Weighted Anderson clusters for the spin-1 Heisenberg sawtooth chain

Each cell n ∈ ℤ has spins aₙ and bₙ of length 1 (ħ = 1), and

H = Σₙ [−aₙ·bₙ − bₙ·aₙ₊₁ + aₙ·aₙ₊₁].

Bound the ground-state energy per cell, e, by sharing each coupling among its copies in a finite cluster, equally and then optimally.

Gaps come from the printed, rounded bounds.

If the translates of K add up to H, then e is at least K's lowest level. All bounds are verified and rounded outwards. On the consecutive sites a₁, b₁, a₂, equal shares give

K = −a₁·b₁ − b₁·a₂ + a₁·a₂.

For total spin 2, with a₁ + b₁ of length 1 or 2, the matrix is [[1, −√3], [−√3, −1]]. The sectors of K begin at 1 for total spin 0 (1 multiplet), −2 for 1 (3), −2 for 2 (2) and −1 for 3 (1). So e ≥ −2.

On the consecutive sites a₁, b₁, a₂, b₂, a₃ (written a₁…a₃), equal shares give

K = −(1/2) (a₁·b₁ + a₂·b₂ + b₁·a₂ + b₂·a₃) + (1/2) (a₁·a₂ + a₂·a₃).

The lowest sectors of K begin at −1.9541 for total spin 0 (6 multiplets), −1.929 for 1 (15), −1.886 for 2 (15) and −1.930 for 3 (10). The lowest is a root of 2λ⁴ − 3λ³ − 12λ² + 6λ + 6. So e ≥ −1.955.

The lowest multiplet has ⟨a₁·b₁⟩ = 0.49 and ⟨a₂·b₂⟩ = 0.23; ⟨b₁·a₂⟩ = 0.23 and ⟨b₂·a₃⟩ = 0.49. To first order, moving part of a negative coupling to a copy with a lower mean raises the level. Optimizing and rounding gives

K = −0.44 a₁·b₁ − 0.56 a₂·b₂ − 0.56 b₁·a₂ − 0.44 b₂·a₃ + 0.5 a₁·a₂ + 0.5 a₂·a₃.

The lowest sectors of K begin at −1.932 for total spin 0, −1.931 for 1, −1.854 for 2 and −1.928 for 3. So e ≥ −1.932.

Matrix-product states of bond dimension χ give e ≤ −1.730 (χ = 2), −1.777 (χ = 4), −1.786 (χ = 8), −1.788 (χ = 16) and −1.789 (χ = 32 to 48). For 8 of the 13 clusters tried, picked by their results, the table has the lower bound with equal shares, that level's total spin, and the bound with optimized shares. A gap is the distance to −1.789 as a fraction of |e| ≈ 1.789.

cluster | spins | states | equal shares | total spin | gap | optimized | gap | time
a₁b₁a₂ | 3 | 27 | −2 | degenerate | 12% | −2 | 12% | 0.01 s
a₁…b₂ | 4 | 81 | −2.562 | 2 | 43% | −2 | 12% | 0.03 s
a₁…a₃ | 5 | 243 | −1.955 | 0 | 9.3% | −1.932 | 8.0% | 0.05 s
a₁…b₃ | 6 | 729 | −2.166 | 3 | 21% | −1.932 | 8.0% | 0.2 s
a₁…a₄ | 7 | 2187 | −1.878 | 2 | 5.0% | −1.864 | 4.2% | 0.5 s
a₁…b₄ | 8 | 6561 | −2.065 | 0 | 15% | −1.864 | 4.2% | 2 s
a₁…a₅ | 9 | 19683 | −1.862 | 1 | 4.1% | −1.838 | 2.7% | 9 s
b₁…b₅ | 9 | 19683 | −2.160 | 0 | 21% | −1.864 | 4.2% | 19 s

So −1.838 ≤ e ≤ −1.789. The lower bound comes from the row a₁…a₅, whose shares are listed below. The cluster b₁…b₅, which cuts a₁·b₁, a₁·a₂ on the left and b₅·a₆, a₅·a₆ on the right, leaves an optimized gap of 0.075, which is 1.5 times the 0.049 of a₁…a₅, which cuts b₀·a₁, a₀·a₁ on the left and a₅·b₅, a₅·a₆ on the right. On a₁…a₄ optimizing gains 0.014. With the rest kept equal, reweighting aₙ·bₙ and bₙ·aₙ₊₁ alone recovers 42% of the unrounded gain; aₙ·aₙ₊₁ alone, 26% (separate gains need not add up).

On a₁…a₅, the rounded shares below, listed from left to right, prove e ≥ −1.838. At the optimum, some state of the lowest level gives all copies of a term one mean. The means are uncertified.

term | copies' means at equal shares | new shares | common mean at the optimum | trial state
aₙ·bₙ | 0.44, 0.30, 0.50, 0.28 | −0.15, −0.33, −0.34, −0.18 | 0.360 | 0.388
bₙ·aₙ₊₁ | 0.28, 0.50, 0.30, 0.44 | −0.18, −0.34, −0.33, −0.15 | 0.360 | 0.388
aₙ·aₙ₊₁ | −1.23, −0.98, −0.98, −1.23 | 0.15, 0.35, 0.35, 0.15 | −1.118 | −1.013

Periodic rings have the uncertified energies per cell −1.7777 for 3 cells (above [−1.838, −1.789]), −1.8302 for 4 (inside) and −1.7941 for 5 (inside).

With coupling J on aₙ·aₙ₊₁, the cluster a₁…a₃ has these rounded best shares. The upper bounds use χ ≤ 16.

J | equal-share bound | shares of aₙ·bₙ | bₙ·aₙ₊₁ | aₙ·aₙ₊₁ | e ≥ | e ≤
0.25 | −1.75 | −0.5, −0.5 | −0.5, −0.5 | 0.125, 0.125 | −1.75 | −1.749999
0.5 | −1.5 | −0.5, −0.5 | −0.5, −0.5 | 0.25, 0.25 | −1.5 | −1.499999
1.5 | −2.629 | −0.44, −0.56 | −0.56, −0.44 | 0.75, 0.75 | −2.591 | −2.359
2 | −3.351 | −0.42, −0.58 | −0.58, −0.42 | 1, 1 | −3.277 | −3.002